Weighted clusters for the spin-1/2 J–Q model on the frustrated bilayer dice lattice, J = (1, 1, 1, 1), Q = 0.5

Spins 1/2 sit on the infinite frustrated bilayer dice lattice. Its 2D cell has six sites (A1, A2, B1 to B4), and B1(−1,0) is B1 shifted by (−1,0) cells. Each cell's 27 bonds form four symmetry classes:
class 1, J₁ = 1: A1–B1, A1–B1(−1,0), A1–B1(−1,1), A1–B2, A1–B2(−1,0), A1–B2(0,−1), A2–B3, A2–B3(−1,0), A2–B3(0,−1), A2–B4, A2–B4(−1,0), A2–B4(−1,1) (in a layer, making separate nets)
class 2, J₂ = 1: B1–B4, B2–B3 (rungs, making dimers)
class 3, J₃ = 1: A1–A2 (rungs, making dimers)
class 4, J₄ = 1: A1–B3, A1–B3(−1,0), A1–B3(0,−1), A1–B4, A1–B4(−1,0), A1–B4(−1,1), A2–B1, A2–B1(−1,0), A2–B1(−1,1), A2–B2, A2–B2(−1,0), A2–B2(0,−1) (diagonals between the layers, making separate nets)
H = Σ J Sᵢ·Sⱼ − Q Σ R counts each bond once, with Q = 0.5 and ħ = 1. Each cell has a term R on the rings A1–B1(−1,1)–A1(0,1)–B2, A1–B1–A1(1,−1)–B2(0,−1), A1–B1–A1(1,0)–B2, A2–B3(0,−1)–A2(1,−1)–B4, A2–B3–A2(0,1)–B4(−1,1) and A2–B3–A2(1,0)–B4. On a ring 1–2–3–4, R = Π₁₂Π₃₄ + Π₁₄Π₂₃, with the singlet projector Πᵢⱼ = 1/4 − Sᵢ·Sⱼ. Bound the ground-state energy per site, e.

Bounds are rounded outwards (lower ones down, upper ones up). Gaps and percentages come from the printed numbers.

Let c₁, c₂, c₃, c₄ be the means of ⟨S·S⟩ over each class and r that of ⟨R⟩ over the rings. Then e = 2c₁ + (1/3)c₂ + (1/6)c₃ + 2c₄ − 0.5 r. One bond has S·S = −3/4, 1/4 at total spin 0, 1, with levels −0.75, 0.25. R lies between 0 and 3/2. Term by term, e ≥ −(11/2) × 0.75 = −4.1250.

Any state bounds e from above. These repeat a unit along the given cell vectors, perhaps with commuting or disjoint gates on top, so that interval arithmetic can evaluate them on the infinite lattice.
optimized unit | repeated by | e ≤
six unentangled spins | (1,0) (0,1) | −1.125 + 10⁻⁶
one 16-site and one 2-site cluster | (1,1) (1,−2) | −1.2264
one 16-site and one 2-site cluster joined by four 4-site gates | (1,1) (1,−2) | −1.2672

For Anderson's cluster bound, spread one cell's total couplings, 12 for c₁, 2 for c₂, 1 for c₃, 12 for c₄ and −3 for r, over the matching terms in a cluster, to make an operator W. Averaged over its symmetry copies, ⟨W⟩ = 6e in the ground state, so e ≥ λ/6 for its lowest eigenvalue λ. The weights can be tuned, and other terms added with weights that cancel over equivalent places, since neither changes that average. These are five of 38 clusters tried with tuned weights, each the best trade-off of bound and simplicity in its size range, except IV, picked as a weaker contrast:
I, a square with five of its 24 neighbours: A1, B1, A2(1,0), B2, A1(1,0), B3, B4, B1(0,1), B2(1,−1)
II, a square with seven of its 24 neighbours: A1, B1, A2(1,0), B2, A1(1,0), B3, B4, B1(0,1), B2(1,−1), B4(0,1), B3(1,−1)
III, a square with nine of its 24 neighbours: A1, B1, A2(1,0), B2, A1(1,0), B3, B4, B1(0,1), B2(1,−1), A1(0,1), A1(1,−1), B4(0,1), B3(1,−1)
IV, B1 with six of its seven neighbours and six further sites: B1, A1, A1(1,0), A1(1,−1), A2, A2(1,0), A2(1,−1), B2, B2(0,−1), B2(1,−1), B3, B3(0,−1), B3(1,−1)
V, a square with twelve of its 24 neighbours: A1, B1, A2(1,0), B2, A1(1,0), A2, B3, B4, B2(0,−1), B1(−1,1), A1(0,1), A1(1,−1), B3(0,−1), B4(−1,1), A2(0,1), A2(1,−1)

The table has certified lower bounds on e, with the number of free weights in brackets. The gap is from a row's best bound to the best trial state's energy, relative to 1.2047, that state's depth below the infinite-temperature energy −0.0625.
cluster | sites | bonds by class | equal weights | tuned weights | added pair terms | added four-site terms | gap | seconds
I | 9 | 8+2+1+8 | −1.7780 | −1.5886 (6) | −1.5828 (9) | −1.5772 (51) | 26% | 1
II | 11 | 10+4+1+10 | −1.6821 | −1.4981 (9) | −1.4897 (17) | not run | 18% | 0.9
III | 13 | 14+4+1+14 | −1.6197 | −1.4803 (14) | −1.4789 (27) | not run | 18% | 9
IV | 13 | 15+3+3+15 | −1.6535 | −1.6019 (4) | −1.5875 (8) | −1.5786 (138)* | 26% | 43
V | 16 | 20+4+4+20 | −1.6135 | −1.4770 (12) | −1.4762 (20) | not run | 17% | 35
A * marks a search that stopped early. On V, tuned weights close 39% of the gap from −1.6135 and added pair terms 0.23%.

Number the sites of V from 1 to 16. Each row's terms share its weight evenly.
for | terms | equal weight | mean in a ground state of that W | tuned weight
c₁ | 1–2, 1–4, 6–7, 6–8 | 2.4 | −0.364 | 6.96
c₁ | 1–9, 1–10, 6–13, 6–14 | 2.4 | −0.295 | 8.06
c₁ | 2–5, 3–7, 3–8, 4–5 | 2.4 | −0.398 | −0.94
c₁ | 2–12, 4–11, 7–15, 8–16 | 2.4 | −0.329 | −0.75
c₁ | 9–12, 10–11, 13–16, 14–15 | 2.4 | −0.517 | −1.33
c₂ | 2–8, 4–7 | 1 | 0.217 | −1.48
c₂ | 9–13, 10–14 | 1 | 0.218 | 3.48
c₃ | 1–6 | 0.25 | 0.209 | 1.04
c₃ | 3–5 | 0.25 | 0.228 | −0.02
c₃ | 11–15, 12–16 | 0.5 | 0.217 | −0.02
c₄ | 1–7, 1–8, 2–6, 4–6 | 2.4 | −0.224 | 6.14
c₄ | 1–13, 1–14, 6–9, 6–10 | 2.4 | −0.230 | 6.58
c₄ | 2–3, 3–4, 5–7, 5–8 | 2.4 | −0.272 | −0.4
c₄ | 2–16, 4–15, 7–11, 8–12 | 2.4 | −0.245 | −0.36
c₄ | 9–16, 10–15, 11–14, 12–13 | 2.4 | −0.283 | 0.04
r | 1–2–5–4, 6–7–3–8 | −1 | 0.928 | −1.07
r | 1–2–12–9, 1–10–11–4, 6–7–15–14, 6–13–16–8 | −2 | 0.914 | −1.93
Equal weights let c₁ be −0.517 on 9–12 but −0.295 on the equivalent 1–9. Tuning gives these two terms the weights −0.33 and 2.0, and both means become −0.339 in a mixture of the tuned W's lowest states. For total Sᶻ = 0, 1, 2, 3, 4, W's lowest levels are −8.8617, −8.8617, −8.8617, −8.8595, −8.8595, and no other sector goes below the least of them. With these rounded weights, interval Cholesky factorization proves W ≥ −8.8618, so e ≥ −1.4770.

The best lower bound is the table's entry for V with added pair terms, whose certificate isn't printed. So −1.4762 ≤ e ≤ −1.2672, which is 0.1422 to 0.3512 below the unentangled state's −1.125. Diagonalizing 18 sites with periods (1,1) (1,−2) gives an uncertified −1.3535.
uncertified mean | optimum of cluster V | best trial state | difference × coefficient in e
c₁ | −0.3382 | −0.2892 | 0.0980
c₂ | 0.2379 | 0.2450 | 0.0024
c₃ | 0.2337 | 0.2352 | 0.0003
c₄ | −0.2712 | −0.2550 | 0.0324
r | 0.7510 | 0.5995 | 0.0758
The last column adds up to 0.2089, which differs from cluster V's gap of 0.2090 owing to rounding.

Retuning cluster III, without added terms, at other values of Q gives these bounds, beside some of its uncertified means:
Q | e ≥ | r
−0.1 | −1.0625 | 0.61
0.1 | −1.1909 | 0.67
0.3 | −1.3311 | 0.73
0.7 | −1.6362 | 0.79
0.9 | −1.7975 | 0.82
1.3 | −2.1314 | 0.85
Used as a trial state at another Q, the original ground state has energy e + (−r)(Q − 0.5), which can't be below that row's bound. Since e ≤ −1.2672, Q = 1.3 gives r ≤ (−2.1314 + 1.2672)/(−0.8) ≤ 1.081 and Q = −0.1 gives r ≥ (−1.0625 + 1.2672)/0.6 ≥ 0.341.